A particle in a pentomino

A · · ·
B C D E

A to E are unit squares. Bound the lowest eigenvalue λ of the continuum −∇² in the lettered region, with ψ = 0 on its walls. How is the kinetic energy shared between the directions?

Bounds, including the ranges in percent, are rounded outwards (lower ones down, upper ones up). Gaps and those ranges come from the printed bounds.

Enlarging the region lowers λ, so the enclosing 4×2 box gives λ ≥ π²(1/16 + 1/4) ≥ 3.084. Rounding it into a disc of the same area 5 also lowers it (Faber–Krahn), so λ ≥ 2.4048²π/5 ≥ 3.633. Along a wall-to-wall chord of length ℓ, the kinetic energy is at least π²/ℓ² per unit probability. Summed over the axis-parallel chords through a point, 1/ℓ² is 1/16 + 1/4 = 5/16 in B; 1/16 + 1 = 17/16 in C, D and E; 1/4 + 1 = 5/4 in A. So λ ≥ 5π²/16 ≥ 3.084.

The inscribed 4×1 rectangle BCDE gives λ ≤ 17π²/16 ≤ 10.49. A better trial state mixes the normalized ground states of two rectangles, each extended by zero: u₁ on BCDE (4×1, level 10.49) and u₂ on AB (1×2, level 12.34). Where they overlap, (∫uᵢuⱼ, ∫∇uᵢ·∇uⱼ) is (0.144, 0.445) for u₁u₂. These are rounded to the safe side, and ψ = 5u₁ + 2u₂ has ∫ψ² ≥ 31.88 and ∫|∇ψ|² ≤ 320.51, so λ ≤ 10.06.

Hersch's method gives each shared edge its own number p, and adds p∫ψ² over that edge to the energy on one side and −p∫ψ² on the other, which changes nothing in total. Each square then separates into intervals with these Robin coefficients at their ends (∞ at walls), and λ is at least the lowest square's level. The table gives each interval's two coefficients and its ground state, with rounded constants and coordinates measured within the square, and adds up the exact levels, each rounded down.

square | x ends: ground state | y ends: ground state | level ≥
A | (∞, ∞): sin(πx) | (−1.3, ∞): sinh(0.978(1−y)) | 9.86 − 0.96 = 8.90
B | (∞, 1.1): sin(2.06x) | (∞, 1.3): sin(2.12y) | 4.24 + 4.49 = 8.73
C | (−1.1, 1.1): exp(−1.1x) | (∞, ∞): sin(πy) | −1.21 + 9.86 = 8.65
D | (−1.1, 1.3): sinh(1.08(1−x) + 1.2) | (∞, ∞): sin(πy) | −1.16 + 9.86 = 8.70
E | (−1.3, ∞): sinh(0.978(1−x)) | (∞, ∞): sin(πy) | −0.96 + 9.86 = 8.90

Hence λ ≥ 8.65, set by C. Subdividing tightens this. Each row below uses the optimal p on its grid for the lower bound, and Rayleigh–Ritz with piecewise biquadratic functions for the upper one. Graded parts grow as 1:3:5:… from both ends.

parts per side | numbers p | functions | lower | upper | gap/upper | time
1 | 4 | 9 | 8.75 | 9.61 | 8.9% | 5 ms
2 equal | 28 | 57 | 8.93 | 9.47 | 5.7% | 8 ms
4 equal | 136 | 273 | 9.15 | 9.40 | 2.7% | 20 ms
8 equal | 592 | 1185 | 9.27 | 9.38 | 1.2% | 50 ms
8 graded | 592 | 1185 | 9.317 | 9.369 | 0.56% | 60 ms
16 graded | 2464 | 4929 | 9.351 | 9.367 | 0.17% | 0.3 s

The certificate's 8.65 closes 87% of the gap between Faber–Krahn's 3.633 and the upper bound 9.367.

Let T be the ground state's kinetic energy along the x axis. Multiplying that term by t is the same as dividing lengths along the axis by √t, and the new level is at most 9.367 + (t − 1)T.

t | lower | upper | hence
0.25 | 4.6929 | 4.6994 | T ≤ 6.24
0.64 | 7.574 | 7.595 | T ≤ 4.99
0.81 | 8.539 | 8.565 | T ≤ 4.36
1.21 | 9.901 | 9.922 | T ≥ 2.54
1.44 | 10.268 | 10.284 | T ≥ 2.04
4 | 12.184 | 12.190 | T ≥ 0.939

With 9.351 ≤ λ ≤ 9.367, T is 27% to 47% of λ along x (the best trial state has 36.4%).